Weighted clusters for the SU(3) Heisenberg model on the pendant-spin trillium lattice, J = (1, 1)

SU(3) spins, each with three colours, sit on the infinite trillium lattice with one extra site hanging from every site. Its 3D cell has eight sites (A1 to A4, B1 to B4), and A2(0,0,−1) is A2 shifted by (0,0,−1) cells. Each cell's 16 bonds form two symmetry classes:
class 1, J₁ = 1: A1–A2, A1–A2(0,0,−1), A1–A3, A1–A3(0,1,0), A1–A4, A1–A4(1,0,0), A2–A3, A2–A3(1,0,0), A2–A4(1,0,1), A2–A4(1,−1,1), A3–A4(0,−1,0), A3–A4(0,−1,1) (making a connected net)
class 2, J₂ = 1: A1–B1, A2–B2, A3–B3, A4–B4 (to the pendant sites, making dimers)
H = Σ J Pᵢⱼ counts each bond once. Pᵢⱼ swaps two sites' colours. Bound the ground-state energy per site, e.

Bounds are rounded outwards (lower ones down, upper ones up), and a tiny safety margin can shift even round values. Unless stated otherwise, gaps and percentages come from the printed numbers.

Let p₁, p₂ be the means of ⟨P⟩ over each class. Then e = 1.5 p₁ + 0.5 p₂. The contents of Young diagrams with at most three rows show p₂ ≥ −1 on a bond and 6p₁ + p₂ ≥ −2 on a seven-arm star (A1, A2, A3, A4, B1, A2(0,0,−1), A3(0,1,0), A4(1,0,0)). Multiplying by 0.25 and 0.25 and summing gives e ≥ −0.7500.

Any state bounds e from above. These repeat a unit along the given cell vectors, perhaps with commuting or disjoint gates on top, so that interval arithmetic can evaluate them on the infinite lattice.
optimized unit | repeated by | e ≤
24 unentangled spins | (1,0,0) (0,1,0) (0,0,3) | 10⁻⁶
one 10-site, one 8-site and one 6-site cluster | (1,0,0) (0,1,0) (0,0,3) | −0.2761
one 10-site, one 8-site and one 6-site cluster joined by four 3-site gates | (1,0,0) (0,1,0) (0,0,3) | −0.3324

For Anderson's cluster bound, spread one cell's total couplings, 12 for p₁ and 4 for p₂, over the matching terms in a cluster, to make an operator W. Averaged over its symmetry copies, ⟨W⟩ = 8e in the ground state, so e ≥ λ/8 for its lowest eigenvalue λ. The weights can be tuned, and other terms added with weights that cancel over equivalent places, since neither changes that average. These are five of 32 clusters tried with tuned weights, each the best trade-off of bound and simplicity in its size range, except II, picked as a weaker contrast:
I, a class-2 bond with three of its six neighbours: A1, B1, A2(0,0,−1), A4(1,0,0), A2
II, a class-1 triangle with three of its 15 neighbours: A1, A2, A3, B1, B2, B3
III, A1 with six of its seven neighbours: A1, A2(0,0,−1), A4(1,0,0), A2, A3, A3(0,1,0), B1
IV, A1 with its seven neighbours and one further site: A1, A2(0,0,−1), A4(1,0,0), A2, A3, A3(0,1,0), A4, B1, B2(0,0,−1)
V, A1 with its seven neighbours and three further sites: A1, A2(0,0,−1), A4(1,0,0), A2, A3, A3(0,1,0), A4, B1, B2(0,0,−1), B2, B3(0,1,0)

The table has certified lower bounds on e, with the number of free weights in brackets. The gap is from a row's best bound to the best trial state's energy, relative to 0.9991, that state's depth below the infinite-temperature energy 2/3.
cluster | sites | bonds by class | equal weights | tuned weights | added pair terms | added three-site terms | gap | seconds
I | 5 | 4+1 | −1.2007 | −1.0001 (3) | −0.9929 (5) | −0.9894 (7) | 66% | <0.1
II | 6 | 3+3 | −1.4041 | none free | none free | none free | 107% | <0.1
III | 7 | 7+1 | −1.0319 | −0.7352 (6) | −0.7210 (15) | −0.7150 (37) | 38% | 0.4
IV | 9 | 9+2 | −1.0446 | −0.6510 (9) | −0.6245 (25) | −0.6117 (72) | 28% | 4
V | 11 | 9+4 | −1.0229 | −0.6448 (11) | −0.6170 (41) | not run | 28% | 14
On IV, tuned weights close 55% of the gap from −1.0446, added pair terms 3.7% and added three-site terms 1.8%. The 5 sites of I beat the 6 of II by 0.4147.

Number the sites of V from 1 to 11. Each row's terms share its weight evenly.
for | terms | equal weight | mean in a ground state of that W | tuned weight
p₁ | 1–2 | 4/3 | −0.164 | 2.012
p₁ | 1–3 | 4/3 | −0.328 | 1.786
p₁ | 1–4 | 4/3 | −0.164 | 2.013
p₁ | 1–5 | 4/3 | −0.328 | 1.786
p₁ | 1–6 | 4/3 | −0.164 | 2.013
p₁ | 1–7 | 4/3 | −0.328 | 1.786
p₁ | 2–3 | 4/3 | −0.969 | 0.201
p₁ | 4–5 | 4/3 | −0.969 | 0.201
p₁ | 6–7 | 4/3 | −0.969 | 0.202
p₂ | 1–8 | 1 | −0.228 | 3.424
p₂ | 2–9 | 1 | −0.703 | 0.192
p₂ | 4–10 | 1 | −0.703 | 0.192
p₂ | 6–11 | 1 | −0.703 | 0.192
Equal weights let p₁ be −0.969 on 6–7 but −0.164 on the equivalent 1–6. Tuning gives these two terms the weights 0.20 and 2.0, and both means become −0.202 in a mixture of the tuned W's lowest states. For the Young diagrams [6,4,1], [4,4,3], [5,4,2], [5,3,3], [6,3,2], W's lowest levels are −5.1580, −5.1580, −5.1421, −5.1332, −5.1011, and no other sector goes below the least of them. With these rounded weights, interval Cholesky factorization proves W ≥ −5.1580, so e ≥ −0.6448.

That optimum still tells apart operators that the lattice makes equivalent. Added terms equalize the sets (a), (b) and (c) in turn, each the best of up to four tried, using 18 of the 30 further free weights.
set | added terms | mean just before its turn | weight
(a) | P on 1–9 | 0.555 | 0.228
(a) | P on 1–10 | 0.555 | 0.211
(a) | P on 1–11 | 0.555 | 0.244
(a) | P on 2–8 | 0.276 | −0.167
(a) | P on 3–8 | 0.100 | −0.162
(a) | P on 3–9 | 0.239 | 0.099
(a) | P on 4–8 | 0.276 | −0.163
(a) | P on 5–8 | 0.100 | −0.153
(a) | P on 5–10 | 0.239 | 0.09
(a) | P on 6–8 | 0.276 | −0.169
(a) | P on 7–8 | 0.100 | −0.163
(a) | P on 7–11 | 0.239 | 0.105
(b) | P on 2–5 | 0.516 | 0.019
(b) | P on 2–7 | 0.515 | −0.022
(b) | P on 3–4 | 0.517 | 0.017
(b) | P on 3–6 | 0.516 | −0.023
(b) | P on 4–6 | 0.571 | −0.011
(b) | P on 5–7 | 0.734 | 0.02
(c) | P on 2–6 | 0.554 | −0.036
(c) | P on 3–5 | 0.698 | 0.031
(c) | P on 4–7 | 0.602 | 0.005
The 13 earlier weights are now 1.96, 1.918, 1.961, 1.88, 1.965, 1.919, 0.133, 0.124, 0.14, 3.6, 0.134, 0.122, 0.144. With this rounding, W ≥ −4.9381, so e ≥ −0.6173, a gain of 0.0275. With unrounded weights, the three steps bring 97%, 2% and 1% of the gain. The table's −0.6170 comes from a separate certificate, with all 41 free weights tuned to seven decimals.

The best lower bound is the table's entry for IV with added three-site terms, whose certificate isn't printed. So −0.6117 ≤ e ≤ −0.3324, which is 0.3324 to 0.6117 below the unentangled state's 0.
uncertified mean | optimum of cluster IV | best trial state | difference × coefficient in e
p₁ | −0.2090 | −0.0513 | 0.2366
p₂ | −0.5962 | −0.5109 | 0.0427
The last column adds up to 0.2793, which is cluster IV's gap.

Retuning cluster IV, without added terms, at other values of J₂ gives these bounds, beside its uncertified means:
J₂ | e ≥ | p₁ | p₂
0.25 | −0.4896 | −0.33 | −0.0003
0.5 | −0.5001 | −0.30 | −0.21
0.75 | −0.5682 | −0.23 | −0.61
1.25 | −0.7464 | −0.16 | −0.81
1.5 | −0.8517 | −0.13 | −0.87
2 | −1.0748 | −0.11 | −0.91
Used as a trial state at another J₂, the original ground state has energy e + (0.5 p₂)(J₂ − 1), which can't be below that row's bound. Since e ≤ −0.3324, J₂ = 0.25 gives p₂ ≤ (−0.4896 + 0.3324)/(−0.375) ≤ 0.420.